Limits on short-range order in an alloy on the body-centred tetragonal lattice

The infinite body-centred tetragonal lattice consists of the integer points (x, y, z) with all three coordinates even or all odd, with metric R² = x² + y² + 3z². A fraction θ of the sites hold solute atoms (n = 1), and the rest host atoms (n = 0). Each symmetry class of pairs has a mean P = ⟨nᵢnⱼ⟩ and a Warren–Cowley parameter α = (P − θ²)/(θ − θ²).

class | R² | example | pairs per site
1 | 4 | (0,0,0) to (2,0,0) | 2
2 | 5 | (0,0,0) to (1,1,1) | 4
4 | 12 | (0,0,0) to (0,0,2) | 1
5 | 13 | (0,0,0) to (3,1,1) | 8

Bound α₅ from both sides, over all arrangements with (θ, α₁, α₂, α₄) = (1/3, −0.5, −0.05, 0.25), (1/2, 0.3, −0.5, 0.25), (1/4, −0.1, −0.25, 0.1), (1/6, 0.05, −0.2, 0.1) or (1/4, 0.75, 0.2, 0.15).

An inequality that holds in every state of a small cluster can be averaged over all the cluster's symmetry images. That makes it a linear constraint on the moments (θ, P₁, P₂, P₄, P₅) in any configuration, periodic or not. Below, a, b, c, … are the values on a cluster's sites, in order, and brackets give the classes of their pairs. Coexisting domains of periodic structures attain any weighted mean of their moments.

For (1/3, −0.5, −0.05, 0.25), P = (1 + 2α)/9.
Trivially P₁ ≥ 0, so α₁ ≥ −1/2. Let I be solute atoms only at (0,0,0), (3,1,1), (1,3,1), (−2,2,2), (1,1,3), (3,3,3), with periods (4,4,0), (4,−4,0), (4,0,4) (32-site cell, space group I4₁/amd), with moments (3/16, 0, 0, 0, 1/16). Let II be solute atoms only where x − y ≡ 0 mod 4 (2-site cell, space group Cmmm), with moments (1/2, 0, 1/4, 1/2, 1/4). The mixture (8/15) I + (7/15) II attains it.
On the pair a (0,0,0), b (2,0,0) [in class 1], L₁ = ⟨b(1−a)⟩ = θ − P₁ ≥ 0.
P₁ = θ − L₁ ≤ 1/3, so α₁ ≤ 1. Let III be the pure host, with moments (0, 0, 0, 0, 0). Let IV be the pure solute, with moments (1, 1, 1, 1, 1). The mixture (2/3) III + (1/3) IV attains it.

Now fix α₁ = −0.5, so that P₁ = 0.
On the tetrahedron a (0,0,0), b (2,0,0), c (1,−1,1), d (1,1,1) [ab, cd in class 1; ac, ad, bc, bd in 2], the integer N = a+b+c+d has ⟨N⟩ = 4θ and ⟨N²⟩ = 4θ + 4P₁ + 8P₂, so (N−1)(N−2) ≥ 0 gives L₂ = 1 − 4θ + 2P₁ + 4P₂ ≥ 0.
P₂ = (4θ + L₂ − 1 − 2P₁)/4 ≥ 1/12, so α₂ ≥ −1/8. Let V be solute atoms only where 3x − y ≡ 0 mod 8 (4-site cell, space group Immm), with moments (1/4, 0, 0, 1/4, 1/8). The mixture (2/3) V + (1/3) II attains it.
On (0,0,0), (2,0,0), (1,1,1) [ab in 1; ac, bc in 2], (a+b−c)(a+b−c−1) ≥ 0 gives L₃ = θ + P₁ − 2P₂ ≥ 0.
P₂ = (θ + P₁ − L₃)/2 ≤ 1/6, so α₂ ≤ 1/4. The mixture (1/3) III + (2/3) II attains it.

Now fix α₂ = −0.05, so that P₁ = 0 and P₂ = 1/10.
Trivially P₄ ≥ 0, so α₄ ≥ −1/2. Let VI be solute atoms only where x + y + z ≡ 0 mod 4 (4-site cell, space group I4/mmm), with moments (1/4, 0, 0, 0, 0). Let VII be solute atoms only where x + y + z ≡ 0, 1 mod 4 (4-site cell, space group I4₁/amd), with moments (1/2, 0, 1/4, 0, 1/4). The mixture (4/15) I + (1/3) VI + (2/5) VII attains it.
On (0,0,0), (0,0,2) [in class 4], L₄ = ⟨b(1−a)⟩ = θ − P₄ ≥ 0.
P₄ = θ − L₄ ≤ 1/3, so α₄ ≤ 1. The mixture (1/15) III + (8/15) V + (2/5) II attains it.

Now fix α₄ = 0.25, so that P₁ = 0, P₂ = 1/10 and P₄ = 1/6.
On the tetrahedron a (0,0,0), b (0,2,0), c (1,1,1), d (3,1,1) [ab, cd in 1; ac, bc in 2; ad, bd in 5], N = a+b+c+d has ⟨N⟩ = 4θ and ⟨N²⟩ = 4θ + 4P₁ + 4P₂ + 4P₅, so (N−1)(N−2) ≥ 0 gives L₅ = 1 − 4θ + 2P₁ + 2P₂ + 2P₅ ≥ 0.
P₅ = (4θ + L₅ − 1 − 2P₁ − 2P₂)/2 ≥ 1/15, so α₅ ≥ −1/5. Let VIII be solute atoms only where x − y ≡ 0 mod 3 (3-site cell, space group Fmmm), with moments (1/3, 0, 1/6, 1/3, 0). The mixture (8/15) VI + (1/5) VIII + (1/15) VII + (1/5) II attains it.
On (0,0,0), (0,2,0), (3,1,1) [ab in 1; ac, bc in 5], (a+b−c)(a+b−c−1) ≥ 0 gives L₆ = θ + P₁ − 2P₅ ≥ 0.
P₅ = (θ + P₁ − L₆)/2 ≤ 1/6, so α₅ ≤ 1/4. The mixture (1/15) III + (8/15) V + (1/3) VII + (1/15) II attains it. These bounds on α₅ span 30% of a lone pair's range, −1/2 to 1.

For (1/2, 0.3, −0.5, 0.25), P = (1 + α)/4, so P₁ = 13/40, P₂ = 1/8 and P₄ = 5/16.
On (0,0,0), (3,1,1), (0,0,2) [ac in 4; ab, bc in 5], (a+b+c−1)(a+b+c−2) ≥ 0 gives L₇ = 1 − 3θ + P₄ + 2P₅ ≥ 0.
P₅ = (3θ + L₇ − 1 − P₄)/2 ≥ 3/32, so α₅ ≥ −5/8. Let IX be solute atoms only where x + y + z ≡ 0, 1, 2 mod 6 (6-site cell, space group C2/m), with moments (1/2, 1/6, 1/4, 1/6, 1/6). Let X be solute atoms only where x ≡ 0 mod 2 (2-site cell, space group P4/mmm), with moments (1/2, 1/2, 0, 1/2, 0). Let XI be solute atoms only where z ≡ 0, 1 mod 4 (4-site cell, space group P4/nmm), with moments (1/2, 1/2, 1/4, 0, 1/4). The mixture (1/10) VII + (3/8) IX + (1/2) X + (1/40) XI attains it.
On a (1,1,−1), b (0,0,0), c (2,0,0), d (0,2,0), e (2,2,0), f (−1,1,1), g (1,1,1), add these lines, whose means follow the arrows:
  −(c + e) − 2(b + d) − 3(a + g) → −12θ
  bd + ce → 2P₁
  ab + ac + ad + ae + bf + bg + cg + df + dg + eg → 10P₂
  2ag → 2P₄
  −(cf + ef) → −2P₅
Over 2⁷ states the least sum is −4, so L₈ = 2 − 6θ + P₁ + 5P₂ + P₄ − P₅ ≥ 0.
P₅ = 2 − 6θ + P₁ + 5P₂ + P₄ − L₈ ≤ 21/80, so α₅ ≤ 1/20. Let XII be solute atoms only where 3x − y ≡ 0, 2 mod 8 (4-site cell, space group Imma), with moments (1/2, 1/4, 1/8, 1/2, 3/8). Let XIII be solute atoms only where 3x − z ≡ 0, 2 mod 8 (4-site cell, space group C2/m), with moments (1/2, 3/8, 1/8, 1/4, 1/4). The mixture (3/40) VII + (1/4) XII + (3/5) XIII + (3/40) X attains it. These bounds on α₅ span 34% of a lone pair's range, −1 to 1.

For (1/4, −0.1, −0.25, 0.1), P = (1 + 3α)/16, so P₁ = 7/160, P₂ = 1/64 and P₄ = 13/160.
Trivially P₅ ≥ 0, so α₅ ≥ −1/3. Let XIV be solute atoms only at (0,0,0), with periods (2,2,0), (2,−2,0), (0,0,2) (4-site cell, space group P4/mmm), with moments (1/4, 0, 0, 1/4, 0). The mixture (19/160) III + (27/40) VI + (1/40) XIV + (3/32) VIII + (7/80) X attains it.
On a (−1,1,−1), b (1,1,−1), c (0,0,0), d (2,0,0), e (0,2,0), f (2,2,0), g (−1,1,1), k (1,1,1), add:
  −(b + c + e + k) → −4θ
  2df + ce → 3P₁
  ac + ae + bc + bd + be + bf + cg + ck + dk + eg + ek + fk → 12P₂
  ag + bk → 2P₄
  −(ad + af + dg + fg) → −4P₅
Over 2⁸ states the least sum is −1, so L₉ = 1 − 4θ + 3P₁ + 12P₂ + 2P₄ − 4P₅ ≥ 0.
P₅ = (1 − 4θ + 3P₁ + 12P₂ + 2P₄ − L₉)/4 ≤ 77/640, so α₅ ≤ 37/120. Let XV be solute atoms only where x − 4y + z ≡ 0 mod 12 (6-site cell, space group P-1), with moments (1/6, 0, 0, 0, 1/16). Let XVI be solute atoms only at (0,0,0), (4,0,0), (2,2,0), (2,4,0), (2,0,2), (2,0,4), with periods (6,0,0), (0,6,0), (3,3,3) (27-site cell, space group I4/mmm), with moments (2/9, 1/27, 0, 1/27, 2/27). Let XVII be solute atoms only where x − 4y + z ≡ 0, 2 mod 12 (6-site cell, space group P-1), with moments (1/3, 1/12, 1/24, 1/6, 3/16). Let XVIII be solute atoms only where y ≡ 0 mod 3 (3-site cell, space group Immm), with moments (1/3, 1/6, 0, 1/3, 1/6). The mixture (27/160) XV + (1/4) I + (27/160) XVI + (3/8) XVII + (3/80) XVIII only reaches 9/32. These bounds on α₅ span 48% of a lone pair's range, −1/3 to 1.

For (1/6, 0.05, −0.2, 0.1), P = (1 + 5α)/36, so P₁ = 5/144, P₂ = 0 and P₄ = 1/24.
Trivially P₅ ≥ 0, so α₅ ≥ −1/5. The mixture (29/72) III + (1/2) VI + (1/36) XIV + (5/72) X attains it.
On a (0,0,0), b (2,0,0), c (0,2,0), d (2,2,0), e (−1,−1,1), f (1,−1,1), g (3,−1,1), k (−1,1,1), l (1,1,1), m (3,1,1), o (1,3,1), p (0,0,2), r (2,0,2), s (0,2,2), t (2,2,2), add:
  8o + 5(k + m) + 2f + a + b + c + d + p + r + s + t → 28θ
  ef + ek + fg + gm − 2fl − 5(kl + lm) − 8lo → −16P₁
  8(al + bl + lp + lr) + 4(cl + dl + ls + lt) + 3(ak + bm + kp + mr) + 2(ae + af + bf + bg + co + do + ep + fp + fr + gr + os + ot) + ck + dm + ks + mt → 88P₂
  4(ap + br) + 2(cs + dt) → 12P₄
  −(ag + be + ce + dg + er + es + gp + gt) − 2(cf + df + fs + ft) − 3(cm + dk + kt + ms) − 4(am + bk + kr + mp) − 5(ao + bo + op + or) → −64P₅
Over 2¹⁵ states the least sum is 0, so L₁₀ = 7θ − 4P₁ + 22P₂ + 3P₄ − 16P₅ ≥ 0.
P₅ = (7θ − 4P₁ + 22P₂ + 3P₄ − L₁₀)/16 ≤ 83/1152, so α₅ ≤ 51/160. Let XIX be solute atoms only where 3x − z ≡ 0 mod 8 (4-site cell, space group C2/m), with moments (1/4, 1/8, 0, 0, 1/16). The mixture (13/72) III + (7/12) XV + (1/9) XIX + (1/8) XVIII only reaches 21/80. These bounds on α₅ span 43% of a lone pair's range, −1/5 to 1.

For (1/4, 0.75, 0.2, 0.15), P = (1 + 3α)/16, so P₁ = 13/64, P₂ = 1/10 and P₄ = 29/320.
On a (0,0,0), b (2,0,0), c (0,2,0), d (2,2,0), e (−1,−1,1), f (1,−1,1), g (3,−1,1), k (−1,1,1), l (1,1,1), m (3,1,1), o (−1,3,1), p (1,3,1), r (3,3,1), s (0,0,2), t (2,0,2), u (0,2,2), v (2,2,2), add:
  16l + 2(f + k + m + p) + a + b + c + d + s + t + u + v → 32θ
  −(ef + ek + fg + gm + ko + mr + op + pr) − 2(ab + ac + bd + cd + fl + kl + lm + lp + st + su + tv + uv) → −32P₁
  −(ae + af + ak + bf + bg + bm + ck + co + cp + dm + dp + dr + es + fs + ft + gt + ks + ku + mt + mv + ou + pu + pv + rv) − 3(al + bl + cl + dl + ls + lt + lu + lv) → −48P₂
  2(as + bt + cu + dv) → 8P₄
  2(ag + ao + be + br + ce + cr + dg + do + et + eu + gs + gv + os + ov + rt + ru) + am + ap + bk + bp + cf + cm + df + dk + fu + fv + kt + kv + ms + mu + ps + pt → 48P₅
  2(ad + bc + sv + tu) − 2(el + gl + lo + lr) → 0, in a further class 3, with R² = 8
Over 2¹⁷ states the least sum is 0, so L₁₁ = 4θ − 4P₁ − 6P₂ + P₄ + 6P₅ ≥ 0.
P₅ = (4P₁ + 6P₂ + L₁₁ − 4θ − P₄)/6 ≥ 103/1920, so α₅ ≥ −17/360. Let XX be solute atoms only at (0,0,0), (0,0,2), (2,0,2), (0,2,2), with periods (1,1,1), (6,0,−2), (2,6,−2) (14-site cell, space group P-1), with moments (2/7, 1/7, 9/56, 1/14, 3/56). Let XXI be solute atoms only where z ≡ 0 mod 3 (3-site cell, space group I4/mmm), with moments (1/3, 1/3, 0, 0, 0). Let XXII be solute atoms only where x − y ≡ 0, 2 mod 8 (4-site cell, space group Cmme), with moments (1/2, 1/4, 3/8, 1/2, 1/8). The mixture (51/128) III + (7/480) XX + (183/640) XXI + (43/240) XXII + (39/320) XI attains it.
On the sites of L₁₁, add:
  4(e + g + o + r) + 2(f + k + m + p) + a + b + c + d + s + t + u + v → 32θ
  −(ef + ek + fg + gm + ko + mr + op + pr) − 2(ab + ac + bd + cd + fl + kl + lm + lp + st + su + tv + uv) → −32P₁
  3(al + bl + cl + dl + ls + lt + lu + lv) + ae + af + ak + bf + bg + bm + ck + co + cp + dm + dp + dr + es + fs + ft + gt + ks + ku + mt + mv + ou + pu + pv + rv → 48P₂
  2(as + bt + cu + dv) → 8P₄
  −(am + ap + bk + bp + cf + cm + df + dk + fu + fv + kt + kv + ms + mu + ps + pt) − 2(ag + ao + be + br + ce + cr + dg + do + et + eu + gs + gv + os + ov + rt + ru) → −48P₅
  2(ad + bc + sv + tu) − 2(el + gl + lo + lr) → 0, in class 3
Over 2¹⁷ states the least sum is 0, so L₁₂ = 4θ − 4P₁ + 6P₂ + P₄ − 6P₅ ≥ 0.
P₅ = (4θ − 4P₁ + 6P₂ + P₄ − L₁₂)/6 ≤ 281/1920, so α₅ ≤ 161/360. The mixture (63/128) III + (1/80) XIX + (3/640) XXI + (29/160) XII + (99/320) XI only reaches 107/240. These bounds on α₅ span 37% of a lone pair's range, −1/3 to 1.

The searches whose results were kept took 6 s.